Size consistency of a 2-RDM bound: 4 electrons in 4 orbitals of spiropentane with its C3–C5 bond stretched to 2.30 Å, far from one C–S π bond and one C–S σ bond of carbon disulfide with its C–S3 bond stretched to 2.20 Å

A. Spiropentane (C₅H₈, SMILES C1CC12CC2, with its heavy atoms numbered from the left), with its C3–C5 bond stretched from 1.48 to 2.30 Å. Bond lengths in Å: C5–H13 1.08. We keep 4 electrons in 4 atom-centred combinations of RHF/6-31G orbitals, and freeze the other 34. They are 1 = sp(C5→H13), 2 = s(H13), 3 = p(C3), 4 = sp(C5).

B. Carbon disulfide (CS₂, SMILES S=C=S, with its heavy atoms numbered from the left), with its C–S3 bond stretched from 1.55 to 2.20 Å. Bond lengths in Å: S1–C 1.55. We keep 4 electrons in 4 localized RHF/6-31G orbitals, and freeze the other 34. Filled in the mean field: 5 = σ(C–S3), 6 = π(S1–C). Empty: 7 = π*(S1–C), 8 = σ*(C–S3).

H = Σ h_pq E_pq + ½ Σ (pq|rs)(E_pq E_rs − δ_qr E_ps), where E_pq = a_p†a_q + b_p†b_q, and a and b annihilate up and down electrons. Our bounds are for this finite model, defined by these rounded integrals, with h_pq = h_qp, (pq|rs) = (qp|rs) = (rs|pq) and all others zero. All energies are in millihartree.
h11 = −1844, h22 = −1456, h33 = −934, h44 = −1594, h55 = −1891, h66 = −1522, h77 = −1461, h88 = −1011, h12 = −436, h13 = −28, h14 = −71, h23 = −17, h24 = −17, h34 = −116, h58 = −221, h67 = 198
(11|11) = 806, (11|22) = 498, (11|33) = 271, (11|44) = 546, (22|22) = 820, (22|33) = 210, (22|44) = 345, (33|33) = 561, (33|44) = 269, (44|44) = 552, (55|55) = 598, (55|66) = 306, (55|77) = 450, (55|88) = 392, (66|66) = 419, (66|77) = 386, (66|88) = 201, (77|77) = 472, (77|88) = 282, (88|88) = 455
(12|12) = 13, (13|13) = 5, (14|14) = 53, (24|24) = 5, (34|34) = 8, (56|56) = 19, (57|57) = 61, (58|58) = 84, (67|67) = 107, (68|68) = 3, (78|78) = 13
(11|12) = 3, (11|13) = 12, (11|14) = 18, (11|23) = 1, (11|34) = −17, (22|12) = 22, (22|13) = 8, (22|14) = 11, (22|23) = −5, (22|24) = −19, (22|34) = −8, (33|12) = −3, (33|13) = 6, (33|14) = −14, (33|23) = 3, (33|24) = −2, (33|34) = −18, (44|12) = −11, (44|13) = −2, (44|14) = 26, (44|23) = 3, (44|24) = 11, (44|34) = −3, (55|58) = 112, (55|67) = −129, (66|58) = 58, (66|67) = 26, (77|58) = 98, (77|67) = −78, (88|58) = −26, (88|67) = −66
(12|13) = 1, (12|14) = 2, (12|23) = −1, (12|24) = −2, (13|14) = −5, (13|24) = −1, (13|34) = −1, (14|24) = 2, (24|34) = 1, (56|57) = −34, (56|68) = 7, (56|78) = −14, (57|68) = −12, (57|78) = 26, (58|67) = −37, (68|78) = −6

A and B are so far apart that they don't interact, but we treat them as one system, so N = 8. Does the error of a lower bound add over the two, and how cheaply can we bound the energy E of the lowest singlet to within 0.2, using no density matrix that covers a whole molecule? The variational 2-RDM (two-electron reduced density matrix) lower bound, or bootstrap, is a semidefinite program. Its unknowns are the one- and two-body moments (expectation values), and it minimizes ⟨H⟩ under conditions that the true state meets. The moments that it finds, the minimizer, need not be those of any state. They can be taken real, and averaged over spin rotations, the changes of orbitals' signs that leave H unchanged and a common phase of A's orbitals. We start with the sum rules ⟨N⟩ = 8, ⟨E_pq N⟩ = 8⟨E_pq⟩ and ⟨S²⟩ = 0, and with ⟨O†O⟩ ≥ 0 for every O that removes two electrons (the P condition), adds two (Q) or moves one (G). At each step we try further conditions, going on to larger ones, up to a limit, if none gains much. We shortlist them by their results, and from that list keep the cheapest that meets the target, or else the cheapest that gains at least three quarters as much as the best.

For orbital 1, say, α1 = a1†a1, β1 = b1†b1, α1′ = 1 − α1, n1 = E11, m1 = 2 − n1, q1 = n1 − 1, S1 is its spin, and z1 and s1 project on zero and single occupation. A configuration lists the number of electrons in each orbital. The upper bound comes from a trial state, here the lowest singlet eigenvector, at −9337.721. Its main configurations, with their weights rounded down, are 11112200 29.9%, 11022200 22.7%, 20112200 14.8%, 20022200 9.5%, 02112200 7.2%, 02022200 6.6%. Numbers are computed in floating point unless they are called proved. Proved bounds are rounded outwards. Unproved energies and gains can be off by 1 in their last digit, as we round them so that they add up. Working uses the printed numbers, an expectation value given without working uses the unrounded moments, and a 0 may be a small number rounded.

The best way to share the electrons is A with 4 electrons and spin 0, at −4681.949, and B with 4 electrons and spin 0, at −4655.772. On each alone, P, Q and G leave gaps of 1.070 and 2.239, which add up to 3.309. H has no terms that link A and B, so equally good minimizers can differ in the moments that do, and a difference or violation there may cost no energy.

Step 1. P, Q and G give −9342.121, which leaves a gap of 4.400. We show a few of the moments, rounded, in units of 10⁻⁴. We mostly pick ones that differ a lot from the trial state's, or that a test below depends on.
moment | meaning | trial state | minimizer
z5 | σ(C–S3) of B empty | 91 | 124
m5n8 | holes in σ(C–S3) of B times electrons in σ*(C–S3) of B | 313 | 483
q3m6 | excess electrons in p(C3) of A times holes in π(S1–C) of B | −242 | 43
q3n7 | excess electrons in p(C3) of A times electrons in π*(S1–C) of B | −267 | −9
S5·S7 | spin correlation of σ(C–S3) of B and π*(S1–C) of B | 15 | 34
S5·S8 | spin correlation of σ(C–S3) of B and σ*(C–S3) of B | −40 | −49
E85E76 | electrons from σ(C–S3) of B to σ*(C–S3) of B and from π(S1–C) of B to π*(S1–C) of B | 1241 | 1579
Against the trial state, the minimizer changes the terms of H that move no electrons by +0.40. Among the others, it saves most on moving two electrons from σ(C–S3) of B and π(S1–C) of B to π*(S1–C) of B and σ*(C–S3) of B (−2.27), then a pair from σ(C–S3) of B to σ*(C–S3) of B (−2.16), then a pair from σ(C–S3) of B to π*(S1–C) of B (−1.34).

From the trial state to the minimizer, A's mean number of electrons goes 4.0000 → 3.9967, its variance 0.0000 → 0.0014 and its squared spin 0.0000 → 0.0021. A's energy changes by −0.523, and B's by −3.877.

To find the numbered tests, we scan thousands of simple inequalities at the minimizer, and pick a few that it breaks, favouring short ones with a large estimated gain.

(1) The spin of σ(C–S3) of B can't pair fully with π(S1–C) of B and σ*(C–S3) of B at once. They have spin j ≤ 1, and its product with a spin ½ is at least −(j + 1)/2. So S5·(S6 + S8) ≥ −s5.
⟨s5 + S5·S6 + S5·S8⟩ = 65 + (−42) + (−49) = −26, which is impossible. The trial state gives 6. Mixing in 26/32 ≈ 81% of the trial state would repair it, so alone it can close at most that much of the gap.

(2) X = α7 + α8 − α5′ takes integer values, so X(X − 1) ≥ 0.
⟨½X(X − 1)⟩ = ⟨α5′ − α5′α7 − α5′α8 + α7α8⟩ = 157 − 87 − 137 + 39 = −28, which is impossible. The trial state gives 0.

(3) The spin of π*(S1–C) of B can couple to σ(C–S3) of B only while that holds one electron, and S5·S7 is −¾ in a singlet and ¼ in a triplet. So S5·S7 ≤ ¼ s5.
⟨¼ s5 − S5·S7⟩ = ¼(65) − 34 = −17.75, which is impossible. The trial state gives 6.

Erdahl's T1 condition is ⟨O†O + OO†⟩ ≥ 0 for any sum O of products of three annihilators. The three-body terms cancel. T2 is like T1, but for products of a creator followed by two annihilators. Braces limit O to some orbitals. Three sets in braces give the orbitals for each of O's three factors. Doublet or quartet limits O to that spin. We can ask that a few orbitals have a positive reduced density matrix, with only the electron numbers and spins that the other orbitals can complete. Its higher moments are new unknowns, shared with any other condition on those orbitals.
A condition's cost is its number of Lagrange multipliers: one for an equation or inequality, and r(r + 1)/2 for each spin block with r rows, which makes 6304 for P, Q and G. Its least eigenvalue is that of its matrix at the current minimizer, in the moments' units, with a row for each distinct product of operators. Its gain is the rise in the bound when we add it and solve again. A density matrix has a row for each allowed state. Higher moments are chosen to make the least eigenvalue as large as possible, even where kept conditions share them.
We usually include T1 or T2 on one whole molecule, drawn at random. To search for good orbitals for another condition, we estimate the gains of many choices, solve with up to three of the most promising, and list the best. Other candidates may just take the orbitals of a numbered test. In all we solve with 14 conditions, and list 11.
condition | cost | least eigenvalue | gain
(1) alone | 1 | – | 0.311
density matrix of {5,7} | 15 | −8.8 | 0.223
T2 on {5,7} | 39 | −15 | 0.082
(3) for every choice of orbitals | 56 | – | 0.223
density matrix of {5,7,8} | 105 | −3.6 | 2.211
density matrix of {5,6,8} | 105 | −6.0 | 1.745
doublet T1 on {5,6}{5,6,7}{6,7,8} | 136 | −47 | 2.423
T1 on {5,6}{5,6,7}{6,7,8} | 146 | −47 | 2.755
(1) for every choice of orbitals | 168 | – | 0.315
density matrices of {5,6,7}, {5,6,8} and {5,7,8} | 315 | −6.0 | 2.807
T2 on {1,2,3,4} | 2380 | −34 | 1.289
We keep the density matrix of {5,7,8}, and the gap falls to 2.189.

Step 2.
moment | meaning | trial state | minimizer
m6n7 | holes in π(S1–C) of B times electrons in π*(S1–C) of B | 1195 | 1255
q3m5 | excess electrons in p(C3) of A times holes in σ(C–S3) of B | −99 | 38
q4m5 | excess electrons in sp(C5) of A times holes in σ(C–S3) of B | 99 | −58
S2·S3 | spin correlation of s(H13) of A and p(C3) of A | 98 | 138
E85² | a pair from σ(C–S3) of B to σ*(C–S3) of B | −1470 | −1560

A's mean number of electrons goes 4.0000 → 3.9994, its variance 0.0000 → 0.0004 and its squared spin 0.0000 → 0.0015. A's energy changes by −1.087, and B's by −1.102.

(4) This tests the amplitude for moving a pair from σ(C–S3) of B to π*(S1–C) of B with the T1 operators u = a6a7b7 and v = a5b5a6, writing (u,v) for ⟨u†v + vu†⟩.
(u,u) = ⟨α6α7β7 + α6′α7′β7′⟩ = ⟨α6′ − α6′α7 − α6′β7 + α7β7⟩ = 338 − 333 − 295 + 309 = 19
(v,v) = ⟨α5β5α6 + α5′β5′α6′⟩ = ⟨1 − α5′ − β5′ − α6′ + α5′β5′ + α5′α6′ + β5′α6′⟩ = 10000 − 146 − 146 − 338 + 100 + 17 + 47 = 9534
(u,v) = ⟨a7†b7†b5a5⟩ = −571
For O = 16u + v, (O,O) = 256(19) + 9534 + 32(−571) = −3874, which is impossible. The trial state gives 41.

(5) This tests the spins and occupations of sp(C5→H13) of A, s(H13) of A and p(C3) of A with the T2 operators u = a3†a1a2 and v = b3†a1b2.
(u,u) = ⟨α1α2α3′ + α1′α2′α3⟩ = ⟨α3 + α1α2 − α1α3 − α2α3⟩ = 3156 + 0 − 1778 − 1381 = −3, which is already impossible
(v,v) = ⟨α1β2β3′ + α1′β2′β3⟩ = ⟨β3 + α1β2 − α1β3 − β2β3⟩ = 3156 + 2901 − 1871 − 1381 = 2805
(u,v) = ⟨a2†b3†b2a3⟩ = −92
For O = 20u + v, (O,O) = 400(−3) + 2805 + 40(−92) = −2075, which is impossible. The trial state gives 2563. So alone it can close at most 2075/4638 ≈ 45% of the gap.

We solve with 14 conditions, and list 10.
condition | cost | least eigenvalue | gain
(5) alone | 1 | – | 0.089
(4) alone | 1 | – | 0.207
T1 on {6}{5,7}{5,7} | 11 | −15 | 0.248
density matrix of {1,2,3} | 105 | −1.2 | 0.764
doublet T1 on {1,4}{2,3}{1,2,3,4} | 136 | −22 | 1.008
T1 on {2,3}{1,2,4}{1,3,4} | 181 | −23 | 1.229
T1 on {1,2,3,4} | 220 | −23 | 1.249
density matrices of {5,6,7}, {5,6,8} and {5,7,8} | 315 | −1.4 | 0.596
(5) for every choice of orbitals | 336 | – | 0.089
T2 on {1,2,3} | 423 | −11 | 0.455
We keep doublet T1 on {1,4}{2,3}{1,2,3,4}, and the gap falls to 1.181.

Step 3. The unit is now 10⁻⁵.
moment | meaning | trial state | minimizer
q1q4 | excess electrons in sp(C5→H13) of A times excess electrons in sp(C5) of A | 2107 | 1768
q3n7 | excess electrons in p(C3) of A times electrons in π*(S1–C) of B | −2669 | −1241
q4n7 | excess electrons in sp(C5) of A times electrons in π*(S1–C) of B | 2669 | 1341
S2·S4 | spin correlation of s(H13) of A and sp(C5) of A | −1036 | −1079
E85E76 | electrons from σ(C–S3) of B to σ*(C–S3) of B and from π(S1–C) of B to π*(S1–C) of B | 12414 | 13747

A's mean number of electrons goes 4.0000 → 3.9992, its variance 0.0000 → 0.0003 and its squared spin 0.0000 → 0.0010. A's energy changes by −0.0925, and B's by −1.0881.

(6) X = α1 + α2 + α4 − 1 takes integer values, so X(X − 1) ≥ 0.
⟨½X(X − 1)⟩ = ⟨1 − α1 − α2 − α4 + α1α2 + α1α4 + α2α4⟩ = 100000 − 55937 − 44053 − 68454 + 19 + 37966 + 30427 = −32, which is impossible. The trial state gives 0.

We solve with 11 conditions, and list 8.
condition | cost | least eigenvalue | gain
T2 on {1,2} | 39 | 21 | 0.000
(6) for every choice of orbitals | 56 | – | 0.070
density matrix of {5,6,7} | 105 | −13 | 0.477
density matrix of {1,2,4} | 105 | −3.9 | 0.190
T1 on {5,7}{6,7}{5,6,8} | 130 | −189 | 0.751
doublet T1 on {6,7}{5,6,7}{5,7,8} | 136 | −202 | 0.721
T1 on {1,2,3,4} | 220 | −98 | 0.241
T2 on {5,6,7,8} | 2380 | −341 | 0.831
We keep T1 on {5,7}{6,7}{5,6,8}, and the gap falls to 0.430.

Step 4. The unit is now 10⁻⁴.
moment | meaning | trial state | minimizer
q1q4 | excess electrons in sp(C5→H13) of A times excess electrons in sp(C5) of A | 211 | 178
q2q3 | excess electrons in s(H13) of A times excess electrons in p(C3) of A | 211 | 183
q4m5 | excess electrons in sp(C5) of A times holes in σ(C–S3) of B | 99 | 13
q4n7 | excess electrons in sp(C5) of A times electrons in π*(S1–C) of B | 267 | 133
E76² | a pair from π(S1–C) of B to π*(S1–C) of B | −3205 | −3223
Against the trial state, the minimizer changes the terms of H that move no electrons by −0.11. Among the others, it saves most on moving a pair from π(S1–C) of B to π*(S1–C) of B (−0.19), then a pair from σ(C–S3) of B to σ*(C–S3) of B (−0.18), then an electron from σ(C–S3) of B to σ*(C–S3) of B (−0.15).

A's mean number of electrons goes 4.0000 → 3.9988, its variance 0.0000 → 0.0002 and its squared spin 0.0000 → 0.0004. A's energy changes by −0.079, and B's by −0.351.

(7) X = −q1 − q2 − q3 − q4, or 4 less the electrons in molecule A, takes integer values, so X² ≥ X.
⟨X⟩ = ⟨−q1 − q2 − q3 − q4⟩ = 12
⟨X²⟩ = ⟨4 − s1 − s2 − s3 − s4 + 2 q1q2 + 2 q1q3 + 2 q1q4 + 2 q2q3 + 2 q2q4 + 2 q3q4⟩ = 2
⟨½X(X − 1)⟩ = ½(2) − ½(12) = −5, which is impossible. The trial state gives 0.

We solve with 11 conditions, and list 7.
condition | cost | least eigenvalue | gain
(7) alone | 1 | – | 0.064
T2 on {1,2} | 39 | 2.6 | 0.000
density matrix of {1,2,4} | 105 | −0.40 | 0.199
T1 on {1,4}{1,2,3}{1,3,4} | 146 | −6.4 | 0.221
doublet T1 on {1,2,3}{1,2,4}{1,2,4} | 153 | −7.5 | 0.199
T1 on {1,2,3,4} | 220 | −9.7 | 0.260
density matrices of {1,2,3}, {1,2,4} and {2,3,4} | 315 | −0.48 | 0.295
We keep T1 on {1,2,3,4}, and the gap falls to 0.170.

In place of our additions, the density matrices of {1,2,3,4} and {5,6,7,8} would treat each molecule exactly, cost 1890 and leave 0.000. Since H conserves A's number of electrons, we could also fix it with further sum rules, and take the least of the bounds for all possible numbers. For those nearest the trial state's, P, Q and G alone then give −8981.874 for 3, −9341.104 for 4 and −8592.615 for 5.

T2′ extends T2 by letting each of its two squares add its own single annihilators, on any of the same orbitals, to O.
Our four additions cost 591, and meet the target. Leaving out each addition in turn would lose 0.233, 0.000, 0.770 and 0.260. So doublet T1 on {1,4}{2,3}{1,2,3,4}, the costliest that the target can spare, could now be dropped, which would save 136 and leave a gap of 0.170. For comparison, P, Q and G would leave 0.136 with all of T1 at a cost of 15792, or 0.003 with all of T2′ at a cost of 164856.

For the conditions that we kept, the Lagrange multipliers write H as a constant plus terms with nonnegative expectation values (a sum-of-squares certificate, too long to print). Rounding them and the trial state, checking in exact arithmetic and rounding the result outwards proves −9337.891 ≤ E ≤ −9337.720.
Evaluating the certificate in the trial state shows where the remaining gap is, rounded so as to add up: 0.012 in P, 0.070 in Q, 0.081 in G, 0.001 in the density matrix of {5,7,8}, 0.005 in T1 on {5,7}{6,7}{5,6,8} and 0.001 in T1 on {1,2,3,4}. The other condition has under 0.001.